Nine impenetrable particles of unequal masses

Point particles of masses 4, 4, 6, 4, 3, 2, 3, 2 and 6 keep that order in a hard box of length 1. H = −Σ(1/mᵢ)∂ᵢ², and ψ vanishes at every contact, so this is a billiard in a 9-simplex. Bound its ground energy E, in units of π².

Bounds are rounded outwards (lower ones down, upper ones up). Percentages come from the printed bounds.

Equal masses m are free fermions with E = 285/m, and adding mass lowers E, so 95/2 ≤ E ≤ 285/2.

Let s₀, …, s₉ be the gaps. Their product φ is positive, and its local energy Hφ/φ, whose minimum is a lower bound (Barta), is 1/(2s₀s₁) + 1/(2s₁s₂) + 1/(3s₂s₃) + 1/(2s₃s₄) + 2/(3s₄s₅) + 1/(s₅s₆) + 2/(3s₆s₇) + 1/(s₇s₈) + 1/(3s₈s₉). Apply AM–GM with the weights (8, 6, 5, 6, 6, 8, 6, 8, 6)/59. The resulting monomial is least at s = (8, 14, 11, 11, 12, 14, 14, 14, 14, 6)/118, so π²E ≥ 8×59³/(6⁶·8⁸·11²²·12¹²·14⁷⁰·16¹⁶·18¹²·24¹²·30⁵·32⁸·36⁶)^(1/59), or E ≥ 50.35.

Dropping the kinetic energy of every (k + 1)-th particle turns it into a wall that may stand anywhere. A block between walls costs e/length², and by Hölder the blocks together cost at least (Σ∛e)³. Unequal blocks are triangles and tetrahedra, certified by finite elements. Their e and all cube roots are rounded down.

k | frozen particles | blocks' masses and e | cost
1 | 1, 3, 5, 7, 9 | (4) 1/4; (4) 1/4; (2) 1/2; (2) 1/2 | (0.629 + 0.629 + 0.793 + 0.793)³ ≥ 23.00
1 | 2, 4, 6, 8 | (4) 1/4; (6) 1/6; (3) 1/3; (3) 1/3; (6) 1/6 | (0.629 + 0.550 + 0.693 + 0.693 + 0.550)³ ≥ 30.22
2 | 1, 4, 7 | (4, 6) 1.031; (3, 2) 2.062; (2, 6) 1.555 | (1.010 + 1.272 + 1.158)³ ≥ 40.70
2 | 2, 5, 8 | (4) 1/4; (6, 4) 1.031; (2, 3) 2.062; (6) 1/6 | (0.629 + 1.010 + 1.272 + 0.550)³ ≥ 41.45
2 | 3, 6, 9 | (4, 4) 5/4; (4, 3) 1.450; (3, 2) 2.062 | (1.077 + 1.131 + 1.272)³ ≥ 42.14
3 | 1, 5, 9 | (4, 6, 4) 3.132; (2, 3, 2) 6.265 | (1.463 + 1.843)³ ≥ 36.13
3 | 2, 6 | (4) 1/4; (6, 4, 3) 3.419; (3, 2, 6) 4.358 | (0.629 + 1.506 + 1.633)³ ≥ 53.49
3 | 3, 7 | (4, 4) 5/4; (4, 3, 2) 4.953; (2, 6) 1.555 | (1.077 + 1.704 + 1.158)³ ≥ 61.11
3 | 4, 8 | (4, 4, 6) 3.062; (3, 2, 3) 5.325; (6) 1/6 | (1.452 + 1.746 + 0.550)³ ≥ 52.65

Each particle moves in k of its k + 1 rows, so E ≥ 23.00 + 30.22 ≥ 53.22, E ≥ (40.70 + 41.45 + 42.14)/2 ≥ 62.14 and E ≥ (36.13 + 53.49 + 61.11 + 52.65)/3 ≥ 67.79. From above, try Πsᵃ, with a power a for each gap.

gap | adjacent Σ1/m | a | Σ(1/m)/(2a − 1) | mean s
s₀ | 1/4 | 5/4 | 1/6 | 3.5/39 = 0.090
s₁ | 1/4 + 1/4 = 1/2 | 3/2 | 1/4 | 4/39 = 0.103
s₂ | 1/4 + 1/6 = 5/12 | 5/4 | 5/18 | 3.5/39 = 0.090
s₃ | 1/6 + 1/4 = 5/12 | 5/4 | 5/18 | 3.5/39 = 0.090
s₄ | 1/4 + 1/3 = 7/12 | 3/2 | 7/24 | 4/39 = 0.103
s₅ | 1/3 + 1/2 = 5/6 | 7/4 | 1/3 | 4.5/39 = 0.115
s₆ | 1/2 + 1/3 = 5/6 | 7/4 | 1/3 | 4.5/39 = 0.115
s₇ | 1/3 + 1/2 = 5/6 | 7/4 | 1/3 | 4.5/39 = 0.115
s₈ | 1/2 + 1/6 = 2/3 | 3/2 | 1/3 | 4/39 = 0.103
s₉ | 1/6 | 1 | 1/6 | 3/39 = 0.077

With Σ(2a + 1) = 39 and the fourth column's sum, Dirichlet's integral gives π²E ≤ 38×37×(199/72)/4. A polynomial factor improves on it:

degree | terms | E ≤ | excess over 67.79 | time
0 | 1 | 98.44 | 45% | 7 ms
1 | 10 | 97.31 | 44% | 8 ms
2 | 55 | 90.44 | 33% | 10 ms
3 | 220 | 88.40 | 30% | 90 ms

So 67.79 ≤ E ≤ 88.40, where the lower bound is that of k = 3. The last trial state has the mean gaps (0.078, 0.098, 0.092, 0.093, 0.105, 0.119, 0.119, 0.118, 0.108, 0.070).